A Peierls distortion of the Kondo lattice model on the chain of corner-sharing tetrahedra at n = 1

Spin-½ electrons move on an infinite one-dimensional lattice with sites A, B and C in each cell. Each site i also has a localized spin ½, labelled i′. Each cell's bonds, with the far end's cell offset in brackets, are of three types:
  α: A–B, A–C, B–A(1), C–A(1)
  β: B–C
  γ: A–A(1)
Coordination numbers are 6 for A, and 3 for B and C.

  H = −Σ_bonds t T_ij + Σ_sites J_K S_i·S_i′,

with T_ij = Σ_σ (c†_iσ c_jσ + h.c.), n_i = n_i↑ + n_i↓ and S_i the spin at i. Here t = 1 and J_K = 1.5. There is n = 1 electron per site, and e is the ground-state energy per site. A static distortion multiplies t by 1 + u on A–B and B–A(1), and by 1 − u on A–C and C–A(1), at an elastic cost Ku² per site, with |u| ≤ 1. For which K does the minimum of Φ = e(u) + Ku² provably lie at u ≠ 0, and where?

Bounds on e, Φ and |u| are rounded outwards (lower ones down, upper ones up), and the limits on K down. Gaps come from the printed numbers.

Lower bounds come from Anderson's argument. In a symmetry-averaged state equivalent terms have equal means, so one cell of H − μ Σ n_i has the same mean as any cluster operator h with the same total coefficient for each type of term. That mean is at least the lowest level of h over all particle numbers, or the sum of these if several clusters share h. The equivalent sites are B ~ C. At u ≠ 0 only the symmetries that keep the distortion count, so some types split. The coefficients are optimized on the sites A0 B0 C0 (I) and A0 B0 A1 (II), and then on A0 B0 C0 A1 B1, there with T_ij and S_i·S_j allowed on further pairs, in 7 s a point. Sites are named by position, so B1 is site B of cell 1. Upper bounds are from matrix-product states of bond dimension up to 56. The gap between the two is given relative to the energy 0.727 that the undistorted trial state gains over uncorrelated sites, filled at random so as to minimize just the on-site terms. At u = 0 these have energy −1.125.

At u = 0, with sites numbered from 1 as listed, the coefficients on three sites, at μ = 0.93, round to
  h on I = −1.42(T_12 + T_13)/2 − T_23 + 1.48(S_2·S_2′ + S_3·S_3′)/2 − 0.39 n_1 − 1.11(n_2 + n_3)/2.
  h on II = −2.58(T_12 + T_23)/2 − T_13 + 1.5(S_1·S_1′ + S_3·S_3′)/2 + 1.52 S_2·S_2′ − 0.54(n_1 + n_3)/2 − 0.75 n_2.
With 0, 1, 2, … electrons the lowest levels are about 0.00, −2.45, −4.345, −4.376, −4.349, −3.88, −3.00 on I; 0.00, −3.47, −5.860, −5.861, −5.34, −4.21, −2.58 on II. The proved minima give e ≥ [−4.3756 − 5.8614 + 0.93 × 3]/3 ≥ −2.483.

At u = 0.5, the coefficients on three sites, at μ = 1.04, round to
  h on I = −0.38 T_12 − T_13 − T_23 + 1.5 S_3·S_3′ − 0.38 n_1 − 0.38 n_2 − 1.04 n_3.
  h on II = −2.62(T_12 + T_23)/2 − T_13 + 1.5(S_1·S_1′ + S_3·S_3′)/2 + 1.5 S_2·S_2′ − 0.66(n_1 + n_3)/2 − 0.66 n_2.
The levels are about 0.00, −3.04, −4.739, −4.739, −4.739, −4.738, −3.60 on I; 0.00, −3.47, −5.902, −5.901, −5.40, −4.31, −2.64 on II. The proved minima give e ≥ [−4.7394 − 5.9022 + 1.04 × 3]/3 ≥ −2.508. A separate certificate, not shown, has less rounded coefficients, and its own minima over all particle numbers give −2.507.

The table's other lower bounds, including all those on 5 sites, come from separate certificates that are not shown. Unless stated otherwise, what follows uses the better lower bound in each row.
u | lower bound, 3 sites | lower bound, 5 sites | upper bound | gap
0 | −2.483 | −1.994 | −1.852 | 20%
0.1 | −2.659 | −1.996 | – | –
0.2 | −2.591 | −2.009 | −1.878 | 18%
0.3 | −2.537 | −2.031 | −1.909 | 17%
0.4 | −2.508 | −2.064 | −1.950 | 16%
0.5 | −2.507 | −2.107 | −2.000 | 15%
0.6 | −2.533 | −2.162 | −2.059 | 14%
0.8 | −2.645 | −2.303 | −2.192 | 15%
1 | −2.800 | −2.471 | – | –

The lattice distorts if some trial state has Φ below the lower bound at u = 0:
  u = 0.2: −1.878 is too high
  u = 0.3: −1.909 is too high
  u = 0.4: −1.950 is too high
  u = 0.5: (−1.994 + 2.000)/0.5² proves it for K < 0.024
  u = 0.6: (−1.994 + 2.059)/0.6² proves it for K < 0.180
  u = 0.8: (−1.994 + 2.192)/0.8² proves it for K < 0.309
So u ≠ 0 for every K < 0.309. The bound from three sites would prove nothing. If the trial energy at u = 0 were exact, the limit would be 0.650.

A symmetry reverses u, and e is concave in u since H is linear in it. So between grid points e lies above the chords of the lower bounds. At K = 0.25 the best trial state has Φ ≤ −2.192 + 0.25 × 0.8² ≤ −2.032.
range of u | slope of the chord | Φ is at least | verdict
0 to 0.1 | −0.02 | −1.995 | excluded
0.1 to 0.2 | −0.13 | −1.999 | excluded
0.2 to 0.3 | −0.22 | −2.009 | excluded
0.3 to 0.4 | −0.33 | −2.024 | excluded
0.4 to 0.5 | −0.43 | −2.045 | possible
0.5 to 0.6 | −0.55 | −2.072 | possible
0.6 to 0.8 | −0.705 | −2.143 | possible
0.8 to 1 | −0.84 | −2.221 | possible
Solving for the crossings, and rounding outwards, leaves 0.43 ≤ |u| ≤ 1.

At K = 0.17, u = 0.8 gives Φ ≤ −2.083, which leaves 0.54 ≤ |u| ≤ 1. At K = 0.5, u = 0.6 gives Φ ≤ −1.879, which leaves every u. At K = 2, u = 0 gives Φ ≤ −1.852, which leaves |u| ≤ 0.3.